Band minimum with Rashba spin–orbit coupling and a Zeeman term, in an oblique lattice with plane group p1

A spin-½ particle in the infinite plane has H = p² + 0.5 p₁σy − 0.5 p₂σx + 0.1 σz + V, where p₁ and p₂ are the components of −i∇ along ∇x and across it (on the side of ∇y), and

V = −0.6 C₁ + 0.5 C₂ − 0.4 C₃
C₁ = cos x
C₂ = cos y
C₃ = sin(x − y)

The coordinates are the phases bᵢ·r of the cell's reciprocal basis, so ∇² = ∂x² + 0.5∂x∂y + 2∂y², with energies in units of ħ²b₁²/2m. Reciprocal vectors G = (h, j) have integer entries, and |G|² = h² + 0.5hj + 2j². Bound its least energy E₁ over all Bloch vectors. Γ is the point k = 0.

Bounds are rounded outwards (lower ones down, upper ones up), and squared distances are rounded up. Percentages come from the printed numbers.

Term by term V ≥ −(0.6×1 + 0.5×1 + 0.4×1) = −1.5, and subdividing the cell proves V ≥ v = −1.31. First bound E₀, the least energy of p² + V, whose eigenfunction is positive and so fully symmetric.

function | t = p² | mean square
f₁ = 1 | 0 | 1
f₂ = cos x | 1 | 1/2
f₃ = cos y | 2 | 1/2
f₄ = sin y | 2 | 1/2
f₅ = cos(x − y) | 2.5 | 1/2
f₆ = sin(x − y) | 2.5 | 1/2
f₇ = cos(x + y) | 3.5 | 1/2
f₈ = cos 2x | 4 | 1/2
f₉ = sin(2x − y) | 5 | 1/2

C₁f₁ = f₂
C₂f₁ = f₃
C₃f₁ = f₆
Vf₁ = −0.6 f₂ + 0.5 f₃ − 0.4 f₆
C₁f₂ = (1/2) f₁ + (1/2) f₈
C₂f₂ = (1/2) f₅ + (1/2) f₇
C₃f₂ = −(1/2) f₄ + (1/2) f₉
Vf₂ = −0.3 f₁ + 0.2 f₄ + 0.25 f₅ + 0.25 f₇ − 0.3 f₈ − 0.2 f₉

Orthogonal to f₁ and f₂, p² + V ≥ t + v ≥ 1 − 1.31 = −0.31. So E = −0.328 is a lower bound if the Schur complement of p² + V − E on f₁ and f₂ is nonnegative. Each other function lowers that by at most the product of its couplings over t + v − E, which leaves [[a, b], [b, c]], with
a = 0.328 − 0.125/1.018 − 0.08/1.518 ≥ 0.1525
c = 0.664 − 0.02/1.018 − 0.03125/1.518 − 0.03125/2.518 − 0.045/3.018 − 0.02/4.018 ≥ 0.5914
b = −0.3
As a > 0 and ac ≥ b², E₀ ≥ −0.328. From above, f₁ + u f₂ has energy (−0.6 u + 0.5 u²)/(1 + 0.5 u²), and u = 0.52 gives E₀ ≤ −0.155. More functions give −0.2538 ≤ E₀ ≤ −0.2537.

Without V the least energy is min [p² − √(0.25 p² + 0.01)] = −0.1025, so E₁ ≥ −1.413. Multiplying the minimizing spinor plane wave by that eigenfunction gives E₁ ≤ E₀ − 0.1025 ≤ −0.356. Completing squares, H = (p₁ + 0.25σy)² + (p₂ − 0.25σx)² − 0.125 + 0.1σz + V. A gauge field, even a matrix one, can't bring the kinetic energy below that of the spinor's modulus, so this diamagnetic inequality gives E₁ ≥ E₀ − 0.125 − 0.1 ≥ −0.479. Or give a share s of p² to the spin terms and the rest to V, and add the two parts' least energies. These rows include the best of s = 0.1, 0.2, …, 0.9:

s | spin part ≥ | lattice part ≥ | E₁ ≥
0.2 | −0.321 | −0.306 | −0.627
0.4 | −0.173 | −0.383 | −0.556
0.6 | −0.129 | −0.501 | −0.630

The zone is a polygon with corners (19/31, −14/31), (12/31, 14/31), (12/31, −17/31), (−12/31, 17/31), (−12/31, −14/31) and (−19/31, 14/31). Keep 78 spinor waves, and use H ≥ p² − 0.5 |p| − 1.41 on the rest, with |p| ≥ |G| − max |k|, in a Schur complement at energy 0.7, to get a lower matrix. Cut the domain into cells, and let μ be the lower matrix's least eigenvalue at k, which is at most the lowest band there. For any point c, μ − |k − c|² is concave in k, so its least value at the corners bounds the whole cell. With rounded entries, eight triangles give E₁ ≥ −0.648:

corners | μ there | c | squared distance to c | least difference
(0, 0), (−12/31, −14/31), (−19/31, 14/31) | −0.392, −0.252, −0.240 | (−0.5, 0) | 0.250, 0.396, 0.396 | −0.648
(0, 0), (−12/31, 17/31), (−19/31, 14/31) | −0.392, −0.252, −0.240 | (−0.18, 0.21) | 0.102, 0.237, 0.252 | −0.494
(7/62, 3/62), (−12/31, 17/31), (0, 0) | −0.390, −0.252, −0.392 | (−0.14, 0.22) | 0.102, 0.237, 0.101 | −0.493
(7/62, 3/62), (12/31, 14/31), (−12/31, 17/31) | −0.390, −0.240, −0.252 | (−0.01, 0.27) | 0.100, 0.260, 0.245 | −0.500
(19/31, −14/31), (−12/31, −14/31), (0, 0) | −0.252, −0.252, −0.392 | (0.07, −0.29) | 0.304, 0.299, 0.163 | −0.556
(19/31, −14/31), (7/62, 3/62), (0, 0) | −0.252, −0.390, −0.392 | (0.25, −0.17) | 0.240, 0.100, 0.100 | −0.492
(19/31, −14/31), (12/31, −17/31), (−12/31, −14/31) | −0.252, −0.240, −0.252 | (0.11, −0.45) | 0.253, 0.083, 0.248 | −0.505
(19/31, −14/31), (12/31, 14/31), (7/62, 3/62) | −0.252, −0.240, −0.390 | (0.5, 0) | 0.396, 0.396, 0.146 | −0.648

Ritz's value at about (−0.014, −0.071), found by the bisection below, gives E₁ ≤ −0.391814. The slack is the distance to the best upper bound, as a share of E₀ − E₁ ≈ 0.138. Now bisect the worst cell repeatedly, each half keeping its parent's bound if that is better. Here the corner values and distances aren't rounded.

method | E₁ ≥ | slack | time
diamagnetic | −0.479 | 63% | –
sharing, s = 0.4 | −0.556 | 119% | –
four triangles | −0.891 | 362% | 23 ms
eight triangles | −0.641 | 181% | 59 ms
30 triangles | −0.427 | 25% | 0.3 s
120 triangles | −0.3949 | 2.2% | 1.1 s
500 triangles | −0.391824 | 0.0072% | 3.7 s

So −0.391824 ≤ E₁ ≤ −0.391814. At Γ the band is at least −0.39103, so the minimum isn't there. The spin terms gain between 1.34 and 1.35 times what they do without V. At other couplings:

spin–orbit terms times | E₀ − E₁ | without V | a near-best k
0.5 | [0.108, 0.109] | 0.100 | (−0.0008, −0.0009)
1 | [0.138, 0.139] | 0.103 | (−0.01, −0.07)
1.5 | [0.236, 0.238] | 0.158 | (−0.42, −0.20)